Rotating before bounding: eight Majorana fermions with eight couplings

The γᵢ are Hermitian, with γᵢγⱼ + γⱼγᵢ = 2δᵢⱼ, and act on 16 states, of both fermion parities. A string is a Hermitian product such as iγ₁γ₂, and squares to 1. Enclose the lowest eigenvalue E₀ of
  (a) H = iγ₁γ₆ + 2iγ₂γ₄ + 3iγ₆γ₈ − γ₁γ₂γ₇γ₈ + 3γ₁γ₃γ₄γ₇ − 3γ₁γ₄γ₇γ₈ + 3γ₂γ₃γ₄γ₈ + γ₂γ₅γ₆γ₈
  (b) H = iγ₁γ₆ + iγ₂γ₄ + iγ₆γ₈ − γ₁γ₂γ₇γ₈ − γ₁γ₃γ₄γ₇ + γ₁γ₄γ₇γ₈ − γ₂γ₃γ₄γ₈ + γ₂γ₅γ₆γ₈

Bounds, including intermediate ones, are rounded outwards (lower ones down, upper ones up). Percentages come from the rounded numbers as printed.

(a) A sum Σ aP of mutually anticommuting strings squares to Σ a², so it is at least −√(Σ a²). Splitting the terms into such groups,
  2iγ₂γ₄ + 3γ₁γ₃γ₄γ₇ − 3γ₁γ₄γ₇γ₈ ≥ −√(4 + 9 + 9) = −√22
  iγ₁γ₆ + γ₂γ₅γ₆γ₈ ≥ −√(1 + 1) = −√2
  3γ₂γ₃γ₄γ₈ + 3iγ₆γ₈ ≥ −√(9 + 9) = −3√2
  −γ₁γ₂γ₇γ₈ ≥ −1
and E₀ ≥ −1 − 4√2 − √22 ≥ −11.3473.

A unitary U = exp(iθG/2) keeps the spectrum but changes this bound, so G and θ can be chosen to improve it. A string P that anticommutes with G becomes U†PU = cP + i·sPG, where c = cos θ and s = sin θ. G = γ₂γ₃γ₄γ₆ with c = 0.6, s = 0.8 sends
  iγ₁γ₆ → (3i/5)γ₁γ₆ + 0.8γ₁γ₂γ₃γ₄, 3iγ₆γ₈ → (9i/5)γ₆γ₈ + 2.4γ₂γ₃γ₄γ₈, −γ₁γ₂γ₇γ₈ → −0.6γ₁γ₂γ₇γ₈ − (4i/5)γ₁γ₃γ₄γ₆γ₇γ₈, −3γ₁γ₄γ₇γ₈ → −1.8γ₁γ₄γ₇γ₈ − (12i/5)γ₁γ₂γ₃γ₆γ₇γ₈, 3γ₂γ₃γ₄γ₈ → 1.8γ₂γ₃γ₄γ₈ − (12i/5)γ₆γ₈
and gives H′ = (3i/5)γ₁γ₆ + 0.8γ₁γ₂γ₃γ₄ + 2iγ₂γ₄ − (3i/5)γ₆γ₈ + 4.2γ₂γ₃γ₄γ₈ − 0.6γ₁γ₂γ₇γ₈ − (4i/5)γ₁γ₃γ₄γ₆γ₇γ₈ + 3γ₁γ₃γ₄γ₇ − 1.8γ₁γ₄γ₇γ₈ − (12i/5)γ₁γ₂γ₃γ₆γ₇γ₈ + γ₂γ₅γ₆γ₈.

Grouping again,
  2iγ₂γ₄ + 3γ₁γ₃γ₄γ₇ − 1.8γ₁γ₄γ₇γ₈ ≥ −4.03
  0.8γ₁γ₂γ₃γ₄ + 4.2γ₂γ₃γ₄γ₈ − (12i/5)γ₁γ₂γ₃γ₆γ₇γ₈ − (4i/5)γ₁γ₃γ₄γ₆γ₇γ₈ ≥ −4.968
  (3i/5)γ₁γ₆ + γ₂γ₅γ₆γ₈ ≥ −1.167
  −(3i/5)γ₆γ₈ − 0.6γ₁γ₂γ₇γ₈ ≥ −0.849
so E₀ ≥ −11.014.

For an upper bound, use the original H and start from the uniform mixture with γ₁γ₃γ₄γ₇ = γ₂γ₃γ₄γ₈ = γ₂γ₅γ₆γ₈ = −1. Apply U in turn for
  G = γ₂γ₃γ₄γ₆, c₁ = 4/5, s₁ = 3/5
  G = iγ₃γ₈, c₂ = 12/13, s₂ = −5/13
  G = γ₄γ₅γ₆γ₈, c₃ = 12/13, s₃ = −5/13
Only products of the fixed strings have nonzero means in the starting state, so ⟨iγ₁γ₆⟩ = 0, ⟨iγ₂γ₄⟩ = c₂s₃ = −60/169, ⟨iγ₆γ₈⟩ = −s₁c₂ = −36/65, ⟨γ₁γ₂γ₇γ₈⟩ = c₁c₂c₃ = 576/845, ⟨γ₁γ₃γ₄γ₇⟩ = ⟨γ₂γ₅γ₆γ₈⟩ = −c₂c₃ = −144/169, ⟨γ₁γ₄γ₇γ₈⟩ = −s₂ = 5/13, ⟨γ₂γ₃γ₄γ₈⟩ = −c₁ = −4/5. This gives ⟨H⟩ = 2·(−60/169) + 3·(−36/65) − 576/845 + 3·(−144/169) − 3·(5/13) + 3·(−4/5) − 144/169 = −651/65 ≤ −10.0153.

Hence −11.014 ≤ E₀ ≤ −10.0153, a gap of 10% of the trial energy's depth below the spectrum's mean (at 0). Numerically (uncertified) E₀ ≈ −10.3904, so the lower bound has 62% of the slack.

(b) Grouping the terms,
  iγ₂γ₄ − γ₁γ₃γ₄γ₇ ≥ −√(1 + 1) = −√2
  iγ₁γ₆ + iγ₆γ₈ − γ₁γ₂γ₇γ₈ + γ₁γ₄γ₇γ₈ ≥ −√(1 + 1 + 1 + 1) = −2
  −γ₂γ₃γ₄γ₈ + γ₂γ₅γ₆γ₈ ≥ −2 (term by term)
and E₀ ≥ −4 − √2 ≥ −5.4143.

G = iγ₁γ₂γ₄γ₅γ₆γ₇ with c = 0.6, s = 0.8 sends
  iγ₆γ₈ → (3i/5)γ₆γ₈ − (4i/5)γ₁γ₂γ₄γ₅γ₇γ₈, −γ₁γ₂γ₇γ₈ → −0.6γ₁γ₂γ₇γ₈ + 0.8γ₄γ₅γ₆γ₈, −γ₁γ₃γ₄γ₇ → −0.6γ₁γ₃γ₄γ₇ − 0.8γ₂γ₃γ₅γ₆, γ₁γ₄γ₇γ₈ → 0.6γ₁γ₄γ₇γ₈ + 0.8γ₂γ₅γ₆γ₈, γ₂γ₅γ₆γ₈ → 0.6γ₂γ₅γ₆γ₈ − 0.8γ₁γ₄γ₇γ₈
and gives H′ = iγ₁γ₆ + iγ₂γ₄ + (3i/5)γ₆γ₈ − (4i/5)γ₁γ₂γ₄γ₅γ₇γ₈ − 0.6γ₁γ₂γ₇γ₈ + 0.8γ₄γ₅γ₆γ₈ − 0.6γ₁γ₃γ₄γ₇ − 0.8γ₂γ₃γ₅γ₆ − 0.2γ₁γ₄γ₇γ₈ + 1.4γ₂γ₅γ₆γ₈ − γ₂γ₃γ₄γ₈.

Grouping again,
  iγ₂γ₄ − 0.8γ₂γ₃γ₅γ₆ − 0.6γ₁γ₃γ₄γ₇ ≥ −1.415
  iγ₁γ₆ + 1.4γ₂γ₅γ₆γ₈ + 0.8γ₄γ₅γ₆γ₈ − (4i/5)γ₁γ₂γ₄γ₅γ₇γ₈ ≥ −2.06
  −γ₂γ₃γ₄γ₈ + (3i/5)γ₆γ₈ ≥ −1.167
  −0.6γ₁γ₂γ₇γ₈ − 0.2γ₁γ₄γ₇γ₈ ≥ −0.633
so E₀ ≥ −5.275.

For an upper bound, use the original H and start from the uniform mixture with γ₁γ₃γ₄γ₇ = γ₂γ₃γ₄γ₈ = 1, γ₂γ₅γ₆γ₈ = −1. Apply U in turn for
  G = γ₂γ₃γ₄γ₆, c₁ = 15/17, s₁ = −8/17
  G = γ₁γ₂γ₃γ₇, c₂ = 24/25, s₂ = 7/25
  G = iγ₃γ₈, c₃ = 24/25, s₃ = −7/25
  G = γ₃γ₄γ₆γ₇, c₄ = 24/25, s₄ = 7/25
Then ⟨iγ₁γ₆⟩ = −c₂c₃s₄ = −4032/15625, ⟨iγ₂γ₄⟩ = −s₂c₄ = −168/625, ⟨iγ₆γ₈⟩ = s₁c₃c₄ = −4608/10625, ⟨γ₁γ₂γ₇γ₈⟩ = c₁c₂c₃c₄ = 41472/53125, ⟨γ₁γ₃γ₄γ₇⟩ = c₂c₃c₄ = 13824/15625, ⟨γ₁γ₄γ₇γ₈⟩ = c₂s₃ = −168/625, ⟨γ₂γ₃γ₄γ₈⟩ = c₁ = 15/17, ⟨γ₂γ₅γ₆γ₈⟩ = −c₂c₃c₄ = −13824/15625. This gives ⟨H⟩ = −4032/15625 − 168/625 − 4608/10625 − 41472/53125 − 13824/15625 − 168/625 − 15/17 − 13824/15625 ≤ −4.6618.

Hence −5.275 ≤ E₀ ≤ −4.6618, a gap of 13% of the trial energy's depth below the spectrum's mean (at 0). Numerically E₀ ≈ −4.9365, so the lower bound has 55% of the slack.